Density-matrix conditions for a seven-site cluster with nine bonds in the Hubbard model

The seven sites have one orbital each, and the nine bonds are 1–2–…–7, 1–5, 2–7 and 4–6. The Hamiltonian is H = −t Σ hᵢⱼ + U Σ nᵢ↑nᵢ↓, where hᵢⱼ = Σσ (c†ᵢσ cⱼσ + h.c.) hops along a bond. Here t = 1 and U = 4, so energies are in units of t.

We bound E₀, the lowest energy of this finite lattice model with five electrons and any spin, by minimizing ⟨H⟩ under conditions that every two-electron density matrix obeys. The dual solutions are verified in interval arithmetic.

Bounds are rounded outwards (lower ones down, upper ones up). Gaps, gains and their percentages come from the printed numbers.

The one-electron levels are −2.655, −1.211, −0.618 (twice), 1.618 (twice) and 1.866, so five free electrons leave an open shell, with one in the two orbitals at −0.618. The best determinant found, with Sᶻ = 3/2, gives E₀ ≤ −5.705 and a Lanczos vector of spin 3/2 over 735 determinants gives E₀ ≤ −6.210, a correlation energy of 0.505.

Averaged over spin rotations and the six permutations of the sites that preserve H, the one- and two-electron density matrices have 144 distinct entries, which fix ⟨H⟩ and are tied by ⟨Σnᵢ⟩ = 5 and ⟨c†c(Σnᵢ − 5)⟩ = 0. Condition D asks for ⟨A†A⟩ ≥ 0 for every combination A of products cc, which gives blocks of 28 singlet and 21 triplet pairs. Alone, it lets all 10 electron pairs take the ground state of two electrons with the one-body terms divided by 4. That energy is at least −1.1721 for a singlet and −0.9666 for a triplet, so E₀ ≥ 10×(−1.1721) = −11.7210. This puts 4.43 electrons in one orbital.

Q does the same for c†c†, and G for c†c less a constant, with 49 charge and 49 spin operators. T1 and T2 ask for ⟨A†A + AA†⟩ ≥ 0 with A made of ccc or of c†cc, in which three-electron terms cancel; T2 has 343 spin-½ and 147 spin-3/2 operators. Symmetry splits the blocks further.

conditions | largest block | seconds | E₀ ≥ | gap/correlation energy
DQ | 18 | 0.09 | −7.125 | 181%
DG | 29 | 0.2 | −6.589 | 75%
DQG | 29 | 0.1 | −6.536 | 65%
DQG + T1 | 60 | 0.4 | −6.473 | 52%
DQG + T2 terms within a bond | 38 | 0.2 | −6.536 | 65%
DQG + T2 terms on any two sites | 77 | 0.3 | −6.524 | 62%
DQG + T1 + T2 | 185 | 3.6 | −6.364 | 30%
DQG at Sᶻ = ½, without the spin average | 57 | 0.8 | −6.470 | 51%

The optima found violate the missing conditions by these lowest eigenvalues, for A with a unit vector of coefficients over distinct products of spin orbitals.

optimum | Q (singlet, triplet) | G (charge, spin) | T1 (spin ½, 3/2) | T2 (spin ½, 3/2)
D | −1.4, −1.4 | −1.4, −6.6 | −1.4, −1.4 | −6.6, −6.6
DQ | imposed | −0.11, −0.20 | −0.087, −0.045 | −0.23, −0.24
DG | −0.12, ≥ 0 | imposed | −0.13, −0.0018 | −0.17, −0.032
DQG | imposed | imposed | −0.033, −0.0056 | −0.052, −0.030
DQG + T1 | imposed | imposed | imposed | −0.032, −0.026

A most violated T2 operator at the DQG optimum has 3%, 62% and 35% of its weight on one, two and three sites. Of the 0.172 that T1 and T2 gain together, T1 alone brings 37% and T2 within bonds 0%. Taking one block out of DQG lowers its unrounded bound by 0.773 for D's singlets, 0.241 for G's spin block, 0.057 for G's charge block, 0.056 for D's triplets and 0.052 for Q's singlets, and by under 0.001 for Q's triplets. Some of the uncertified optimal moments compare with the symmetry-averaged trial state's as follows.

moment | DQ | DQG | all five | trial state
⟨n₁⟩ | 0.672 | 0.722 | 0.724 | 0.759
⟨n₂⟩ | 0.812 | 0.714 | 0.717 | 0.633
⟨n₄⟩ | 0.724 | 0.707 | 0.704 | 0.697
⟨n₁↑n₁↓⟩ | 0.004 | 0.010 | 0.015 | 0.022
⟨n₂↑n₂↓⟩ | 0.035 | 0.043 | 0.052 | 0.020
⟨n₄↑n₄↓⟩ | 0.017 | 0.037 | 0.046 | 0.054
⟨h₁₂⟩ | 0.956 | 0.809 | 0.820 | 0.654
⟨h₁₅⟩ | 0.465 | 0.675 | 0.622 | 0.811
⟨h₄₅⟩ | 1.089 | 0.942 | 0.992 | 0.936
⟨S₁·S₂⟩ | −0.243 | −0.075 | −0.084 | 0.026
⟨S₁·S₅⟩ | −0.053 | −0.042 | −0.042 | −0.071
⟨S₄·S₅⟩ | −0.305 | −0.150 | −0.158 | −0.121
natural occupation 2 | 1.725 | 1.328 | 1.385 | 0.998
natural occupation 3 | 0.578 | 0.805 | 0.784 | 0.991
natural occupation 4 | 0.578 | 0.805 | 0.784 | 0.991

As U varies, the first three rungs give these lower bounds.

U | best determinant | trial spin | E₀ ≤ | DQ | DG | DQG | last gap/correlation energy
−4 | −12.581 | 1/2 | −13.349 | −41.495 | −14.520 | −14.503 | 150%
1 | −7.480 | 1/2 | −7.557 | −7.746 | −7.602 | −7.598 | 53%
2 | −6.732 | 1/2 | −6.966 | −7.435 | −7.102 | −7.084 | 50%
4 | −5.705 | 3/2 | −6.210 | −7.125 | −6.589 | −6.536 | 65%
8 | −4.500 | 3/2 | −5.536 | −6.886 | −6.176 | −6.080 | 53%
16 | −3.961 | 3/2 | −5.026 | −6.728 | −5.913 | −5.785 | 71%